The first gap of a non-separable two-dimensional optical lattice, without searching the zone

An atom in the infinite continuum has H = −(∂x² + 2∂y²) + V, of period 2π in each coordinate, with

V = −1.5 C₁ − 1.5 C₂ + 0.4 C₃
C₁ = cos x
C₂ = cos y
C₃ = cos x cos y

All quantities are dimensionless, and Eₙ(k) is the nth Bloch level. Bound Δ = min E₂(k) − max E₁(k).

Bounds are rounded outwards (lower ones down, upper ones up). Percentages and bounds on Δ come from the printed numbers.

First compare with separable potentials. For factors in [−1, 1], a product falls short of 1 by at most the sum of their shortfalls, and is at most the mean of their squares. Both bounds are exact at the origin:

−1 + cos x + cos y ≤ C₃ ≤ 1/2 + (1/4) cos 2x + (1/4) cos 2y
V ≥ V₋ = −0.4 − 1.1 cos x − 1.1 cos y
V ≤ V₊ = 0.2 − 1.5 cos x + 0.1 cos 2x − 1.5 cos y + 0.1 cos 2y

Their bands are sums of one-dimensional bands, whose edges are periodic or antiperiodic levels. Leaving out the constants:

axis | V₋: band 1 starts above | V₋: band 2 starts above | V₊: band 1 ends below
x | −0.441 | 0.609 | −0.670
y | −0.271 | 0.963 | −0.351

So E₁ ≤ 0.2 − 0.67 − 0.351 = −0.821 and, exciting along x, E₂ ≥ −0.4 + 0.609 − 0.271 = −0.062. That proves Δ ≥ 0.759.

Next put walls at x, y = ±π. Every Bloch state is allowed by free (Neumann) walls, and every state within hard (Dirichlet) walls obeys any Bloch condition. So at all k, E₂ is at least the second free level N₂, and E₁ at most the first hard level D₁. The box's states separate by parity. Term by term V ≥ −(1.5×1 + 1.5×1 + 0.4×1) = −3.4, and subdividing the cell proves V ≥ v = −2.61.

The factor cosⁿ(x/2) vanishes on the walls, and has ⟨−∂x²⟩ = n²/(8n − 4) and ⟨cos hx⟩ = n!²/[(n − h)!(n + h)!]. The product with n = 2 and 2 has kinetic energy 1/3 + 2/3, and ⟨C₁⟩ = 2/3, ⟨C₂⟩ = 2/3 and ⟨C₃⟩ = 4/9. So D₁ ≤ −0.822, which with the bound from V₋ gives Δ ≥ 0.76.

N₂ is the least of the second all-even free level and the other parities' lowest ones. To see how one is bounded, take the lowest that is odd only in x.

function | kinetic energy t | mean square
f₁ = sin(x/2) | 0.25 | 1/2
f₂ = sin(3x/2) | 2.25 | 1/2
f₃ = sin(x/2) cos y | 2.25 | 1/4
f₄ = sin(3x/2) cos y | 4.25 | 1/4
f₅ = sin(x/2) cos 2y | 8.25 | 1/4
f₆ = sin(3x/2) cos 2y | 10.25 | 1/4

C₁f₁ = −(1/2) f₁ + (1/2) f₂
C₂f₁ = f₃
C₃f₁ = −(1/2) f₃ + (1/2) f₄
Vf₁ = 0.75 f₁ − 0.75 f₂ − 1.7 f₃ + 0.2 f₄
C₁f₃ = −(1/2) f₃ + (1/2) f₄
C₂f₃ = (1/2) f₁ + (1/2) f₅
C₃f₃ = −(1/4) f₁ + (1/4) f₂ − (1/4) f₅ + (1/4) f₆
Vf₃ = −0.85 f₁ + 0.1 f₂ + 0.75 f₃ − 0.75 f₄ − 0.85 f₅ + 0.1 f₆

Orthogonal to f₁ and f₃, H ≥ t + v ≥ 2.25 − 2.61 = −0.36. So E = −0.74 is a lower bound if the Schur complement of H − E on f₁ and f₃ is nonnegative. Each other function lowers that by at most the product of its couplings over t + v − E, which leaves 1/2 × [[a, b], [b, c]], with
a = 1.74 − 0.5625/0.38 − 0.02/2.38 ≥ 0.251
c = 1.87 − 0.01/0.38 − 0.28125/2.38 − 0.36125/6.38 − 0.005/8.38 ≥ 1.668
|b| = |−0.85 + 0.075/0.38 + 0.075/2.38| ≤ 0.622
As a > 0 and ac ≥ b², this level is at least −0.74. That is no better than the −0.062 from V₋.

In large bases of sines and cosines, Ritz's method and a Schur complement, with V ≥ −2.61 on the omitted functions, give:

walls | first function | its energy | lowest level | second level
free | 1 | 0 | [−1.040, −1.039] | [0.936, 0.937]
free | sin(y/2) | 1.25 | [0.292, 0.293] | –
free | sin(x/2) | 1 | [0.15468, 0.15469] | –
free | sin(x/2) sin(y/2) | 2.35 | [1.705, 1.706] | –
hard | cos(x/2) cos(y/2) | −0.65 | [−0.88442, −0.88441] | –

So N₂ ≥ 0.15468, from the sin(x/2) level, D₁ ≤ −0.88441, and Δ ≥ 1.03909. Conversely, E₂ ≤ 0.15469 at k = (1/2, 0) and E₁ ≥ −0.88442 at (1/2, 1/2), so Δ ≤ 1.03911. Reflected in the walls, a box's states are Bloch states, and here the walls lose nothing within the precision. Smaller bases, with at least one function for each level, fall short of that upper bound on Δ as follows.

kinetic energy up to | free functions | N₂ ≥ | D₁ ≤ | Δ ≥ | relative shortfall | time
1 | 5 | −1.65 | −0.64 | −1.01 | 197% | 0.1 s
2.5 | 9 | −0.19 | −0.64 | 0.45 | 57% | 0.2 s
5 | 16 | 0.141 | −0.877 | 1.018 | 2.0% | 41 ms
10 | 28 | 0.15437 | −0.88388 | 1.03825 | 0.083% | 25 ms
20 | 51 | 0.15468 | −0.88441 | 1.03909 | 0.0019% | 36 ms

Moving one pair of walls to 0 and 2π gives N₂ ≥ −1.022 and D₁ ≤ 0.256 for x; N₂ ≥ −0.904 and D₁ ≤ 0.303 for y. Each of these fails to separate the bands.